Error bounds on the occupation of 16a in propargyl alcohol

Propargyl alcohol, C₃H₄O, has the SMILES C#CCO, whose order numbers its heavy atoms. The conformer taken has these (x, y, z) in Å: C1 (−0.06, 0.30, −1.86), C2 (−0.10, −0.06, −0.71), C3 (−0.09, −0.48, 0.70), O4 (−0.09, 0.61, 1.61), H on C1 (−0.05, 0.63, −2.88), H on C3 (−1.00, −1.05, 0.92), H on C3 (0.76, −1.15, 0.87), H on O4 (0.64, 1.20, 1.36). Ĥ is the Coulomb Hamiltonian of 8 electrons (22 more are frozen) in 8 orbitals: 12a² 13a² 14a² 15a² of Hartree–Fock (RHF) in cc-pVDZ, and the span of their 4 most occupied MP2 natural virtuals. Its rounded integrals define a finite-basis problem, not the continuum one. Energies are in mEh, with totals counted from E(RHF) = −190.726 Eh. The Fock levels are 12a −535 (54% on O4), 13a −474 (75% on O4), 14a −400 (48% on C1), 15a −392 (49% on C1), 16a 322 (50% on C1), 17a 335 (50% on C2), 18a 881 and 19a 1043. Percentages are uncertified weights of orbitals on atoms and, below, of vectors in excitations i → a of the RHF determinant (only the largest are listed).

ψ is the lowest of 1764 ¹A states (in C₁), and A is the occupation of 16a, the number of electrons in that orbital. Operators are projected on these states. Enclose ⟨A⟩ in ψ from the means E, a and standard deviations σ, Δ of Ĥ, A in trial states φ: Ritz vectors in the Hartree–Fock determinant's Krylov spaces. A sharp floor under the second level may be used. Bounds are rounded outwards. Widths are taken from the printed bounds; other table entries, intermediate steps and diagnostics use unrounded values.

As an exception, ratios quoted in the text come from the printed numbers. Bounds on sin θ are rounded up, and the worst-case cos θ down.

The one-electron matrix of A has the rounded eigenvalues 0 (×7), 1. Filling the unrounded ones from either end with 4 pairs gives A₋ = 0 ≤ A ≤ A₊ = 2. The determinant is an eigenstate of A, with Δ = 0, and its σ² = 349² is 28% 14a 15a → 16a 17a, 16% 12a 13a → 18a 19a and 13% 14a² → 16a². The second ¹A level (75% 15a → 16a), rounded down, is β = 270. A verified Cholesky factorization of Ĥ − β plus a rank-one term proves that only ψ lies below it (this step needs the whole matrix, and is not timed below).

Write ψ = φ cos θ + χ sin θ, with χ ⊥ φ. Any admixture of levels above β adds to the spread of φ's energy, so (Temple, Eckart) tan θ ≤ σ/(β − E), which for Krylov 2 is 147.1/(270 + 69.3): at worst, sin θ = 0.398 and cos θ = 0.9173. If B ⪰ 0 has mean b in φ, Cauchy–Schwarz gives ⟨B⟩ ≥ ⟨ψ|B|φ⟩²/b ≥ (b cos θ − Δ sin θ)²/b for a positive bracket (Weinhold). Here a = 0.023 and Δ = 0.1829. For B = A the bracket is 0.023×0.9173 − 0.1829×0.398 = −0.052, which adds nothing to A₋. For B = 2 − A the bracket is 1.977×0.9173 − 0.1829×0.398 = 1.741, so ⟨A⟩ ≤ 2 − 1.741²/1.977 ≈ 0.47.

The same steps for each trial state, with the milliseconds taken to find it, give:
φ | dimension | ms | E | σ | a | Δ | sin θ ≤ | lower | upper
RHF | 1 | <0.1 | 0.0 | 349 | 0.000 | 0 | 0.791 | A₋ | 1.26
Krylov 2 | 2 | 4 | −69.3 | 147 | 0.023 | 0.183 | 0.398 | A₋ | 0.47
Krylov 4 | 4 | 7 | −81.1 | 27.7 | 0.052 | 0.276 | 0.0786 | 0.017 | 0.107
Krylov 6 | 6 | 10 | −81.5 | 12.3 | 0.054 | 0.287 | 0.0349 | 0.035 | 0.076
Krylov 8 | 8 | 14 | −81.6 | 3.78 | 0.054 | 0.289 | 0.0108 | 0.047 | 0.061
Krylov 12 | 12 | 20 | −81.6 | 0.384 | 0.0538 | 0.289 | 0.00110 | 0.0531 | 0.0545
Krylov 16 | 16 | 26 | −81.6 | 0.0675 | 0.05380 | 0.289 | 0.000193 | 0.05369 | 0.05392

The width at Krylov 16 is 0.43% of 0.0538, the distance from RHF's 0 to the uncertified true 0.0538.

Diagonalization (uncertified) gives E₀ = −81.62 and ⟨A⟩ = 0.053804, and locates the slack. For some of the trial states, the table compares the bound on sin θ that an exact E₀ would allow with the true value, and then shows what the error χ is made of and how much it changes ⟨A⟩:
φ | E − E₀ | Eckart's √((E − E₀)/(β − E₀)) | true sin θ | χ | unsigned cosine of χ and (A − a)φ | linear term, sin 2θ ⟨χ, Aφ⟩ | ⟨A⟩ − a
Krylov 2 | 12 | 0.19 | 0.099 | 82% doubles | 0.58 | 0.021 | 0.030
Krylov 4 | 0.54 | 0.040 | 0.026 | 90% doubles | 0.12 | 0.0017 | 0.0023
Krylov 6 | 0.074 | 0.015 | 0.0085 | 70% doubles | 0.041 | 0.00020 | 0.00027
Krylov 8 | 0.0052 | 0.0039 | 0.0023 | 47% singles | 0.016 | 2.1×10⁻⁵ | 2.5×10⁻⁵
Krylov 12 | 0.00013 | 0.00061 | 0.00050 | 88% singles | 0.016 | −4.5×10⁻⁶ | −4.4×10⁻⁶

At Krylov 4, the bound on sin θ is 3.0 times the truth: it allows for an error only 352 above E₀, while the root-mean-square excitation is 1070.

With Krylov 16's sin θ ≤ 0.000193, other observables are bounded too:
observable | range | RHF | a | Δ | lower | upper
electron repulsion, Σ1/r_ij over pairs of the 8 active electrons (in Eh) | [7.7, 12.84] | 8.8478 | 8.71919 | 0.660 | 8.71893 | 8.71945
kinetic energy, ½Σp² over the 8 active electrons (in Eh) | [8.9, 25.8] | 12.6116 | 12.7391 | 2.71 | 12.7380 | 12.7402

Varying C1–C2 (moving its two sides rigidly), with new orbitals, Krylov 16 gives:
C1–C2 | β − E | σ | sin θ ≤ | range | a | Δ | lower | upper
1.10 Å | 429 | 0.0248 | 5.78×10⁻⁵ | [0, 2] | 0.039783 | 0.247 | 0.039754 | 0.039812
1.21 Å | 352 | 0.0675 | 0.000193 | [0, 2] | 0.05380 | 0.289 | 0.05369 | 0.05392
1.40 Å | 251 | 0.384 | 0.00154 | [0, 2] | 0.0896 | 0.375 | 0.0884 | 0.0908
1.60 Å | 187 | 0.947 | 0.00508 | [0, 2] | 0.1431 | 0.465 | 0.1384 | 0.1480
1.90 Å | 132 | 1.09 | 0.00822 | [0, 2] | 0.266 | 0.618 | 0.256 | 0.277

So ⟨A⟩ rises at each step from 1.10 Å to 1.90 Å.